Grand potential of free fermions on a three-dimensional net with coordination 2, 3 and 5 at T = 1/4

The infinite net has sites A to E in each cell (r₁,r₂,r₃). The bonds are A–B, A–D, A–D(0,0,−1), A–E, A–E(0,0,−1), B–C, B–D(0,−1,0), C–E(−1,0,0) and their translates, where a bare letter means cell 0. Spinless fermions hop with the one-particle matrix h, whose elements are −1 on every bond, with site energies 0 on A, B, C, D and 2 on E measured from the chemical potential. With Boltzmann's constant 1, bound W = 1/5 − T ln 2 − Ω, where Ω is the grand potential per site.

Bounds are rounded outwards (lower ones down, upper ones up), and the gaps between them come from the printed numbers.

Over h's eigenvalues ε, Ω = ⟨ε⟩/2 − T⟨ln 2cosh(ε/2T)⟩. So W is the mean of g(x) = (1/4) ln cosh(2√x) over the spectrum of x = h². As a sum of T ln(1 + x/ν²) over Matsubara frequencies ν, g has derivatives of alternating sign. The absolute entries of h map the site weights (4, 2, 2, 3, 5) to (18, 9, 7, 10, 20), at most 9/2 times as much, so x ≤ 81/4.

Summing the squares in a row of hᵏ gives the diagonal of h²ᵏ.
At A, h²: 5×1² = 5; h⁴: 5² + 4×2² + 6×1² = 47; h⁶: 2×12² + 2×8² + 7² + 4² + 10×2² + 9×1² = 530.
At B, h²: 3×1² = 3; h⁴: 3² + 7×1² = 16; h⁶: 7² + 5² + 4² + 6×2² + 12×1² = 126; h⁸: 16² + 2×14² + 5×10² + 2×4² + 2×3² + 17×2² + 18×1² = 1284.
At C, h²: 2×1² = 2; h⁴: 2×2² + 4×1² = 12; h⁶: 8² + 4² + 4×2² + 12×1² = 108; h⁸: 22² + 2×13² + 12² + 8² + 6² + 3×4² + 13×2² + 18×1² = 1184.
At D, h²: 3×1² = 3; h⁴: 3² + 2² + 8×1² = 21; h⁶: 2×8² + 5² + 4² + 5×2² + 13×1² = 202.
At E, h²: 2² + 3×1² = 7; h⁴: 7² + 4×2² + 7×1² = 72; h⁶: 20² + 2×12² + 8² + 3×4² + 8×2² + 10×1² = 842.

For k = 0, 1, …, the moments mₖ = ⟨xᵏ⟩ begin 1, 4, 168/5, 1808/5, 21952/5, 57016, 3858588/5, 53669776/5. The means of (81/4 − x)xᵏ begin 65/4, 237/5, 1594/5, 2932, 159448/5, 1914282/5.

A Gauss, Radau or Lobatto rule replaces the spectrum by a few weighted nodes with the same moments up to order K, fixing none, one or both ends of x's range as nodes. The others are the roots of a polynomial that is orthogonal under the weight which vanishes at those ends. The rule integrates a Hermite interpolant of g, whose remainder has one sign, so rules with a node at 0 give lower bounds and the others upper bounds.
K = 1: Lobatto gives (65/81) g(0) + (16/81) g(81/4), so W ≥ 0.410.
   Gauss gives g(4), so W ≤ 0.827.
K = 2: Radau gives (11/21) g(0) + (10/21) g(42/5), so W ≥ 0.607.
   Radau gives 0.9375 g(948/325) + 0.06249 g(81/4) ≈ 0.6384 + 0.1298, so W ≤ 0.769.
K = 3: Lobatto gives 0.4544 g(0) + 0.5211 g(1594/237) + 0.02445 g(81/4) ≈ 0 + 0.585 + 0.051, so W ≥ 0.636.
   Gauss, from the roots of 55x² − 710x + 992, gives 0.7525 g(1.594) + 0.24750 g(11.315) ≈ 0.3458 + 0.3734, so W ≤ 0.720.
K = 4: Radau, from the roots of 62x² − 1057x + 3274, gives 0.3449 g(0) + 0.50531 g(4.0683) + 0.14979 g(12.980) ≈ 0 + 0.42208 + 0.24387, so W ≥ 0.665.
   Radau, from the roots of 146687x² − 1626694x + 1867168, gives 0.6942 g(1.300) + 0.29583 g(9.7893) + 0.009942 g(81/4) ≈ 0.277 + 0.412 + 0.021, so W ≤ 0.710.
K = 5: Lobatto, from the roots of 58349x² − 901321x + 2452782, gives 0.3168 g(0) + 0.4974 g(3.526) + 0.18195 g(11.921) + 0.003802 g(81/4) ≈ 0 + 0.3809 + 0.2826 + 0.0079, so W ≥ 0.671.
   Gauss, from the roots of 11292x³ − 235877x² + 1156114x − 782176, gives 0.5583 g(0.8031) + 0.33653 g(6.2210) + 0.1052 g(13.86) ≈ 0.1572 + 0.3614 + 0.1776, so W ≤ 0.697.

Gaps are relative to the last row's midpoint, W ≈ 0.685, and some odd K are skipped.
K | W ≥ | W ≤ | gap/W
6 | 0.679 | 0.694 | 2.2%
7 | 0.6803 | 0.6886 | 1.2%
8 | 0.6822 | 0.6875 | 0.77%
10 | 0.6837 | 0.6857 | 0.29%
12 | 0.68427 | 0.68506 | 0.12%
14 | 0.68448 | 0.68480 | 0.047%
These rules and 14 exact moments took 0.6 s. The high-temperature series begins 2 − 56/5 + 28928/225 − 426496/225 ≈ −1776, with growing terms. Over a range of T, K = 8 gives:
T | W ≥ | W ≤
1 | 0.392738 | 0.392741
1/2 | 0.56117 | 0.56149
1/4 | 0.6822 | 0.6875
1/8 | 0.749 | 0.767
1/16 | 0.782 | 0.810

Now reverse the hopping's sign on the A–D(0,0,−1) and B–C bonds.
At A, h²: 5×1² = 5; h⁴: 5² + 2×2² + 6×1² = 39; h⁶: 2×10² + 7² + 2×6² + 4² + 4×2² + 9×1² = 362.
At B, h²: 3×1² = 3; h⁴: 3² + 7×1² = 16; h⁶: 7² + 5² + 4² + 3×2² + 12×1² = 114.
At C, h²: 2×1² = 2; h⁴: 2×2² + 4×1² = 12; h⁶: 8² + 4² + 3×2² + 12×1² = 104.
At D, h²: 3×1² = 3; h⁴: 3² + 8×1² = 17; h⁶: 2×6² + 5² + 2×2² + 13×1² = 118.
At E, h²: 2² + 3×1² = 7; h⁴: 7² + 3×2² + 7×1² = 68; h⁶: 20² + 2×10² + 8² + 2×4² + 5×2² + 10×1² = 726.
The moments become 1, 4, 152/5, 1424/5, 14784/5, 32512, …, first differing at m₂. With the same K for both models, it takes K = 6 to prove that this lowers Ω, by W ≥ 0.696 against the old bound, W ≤ 0.694.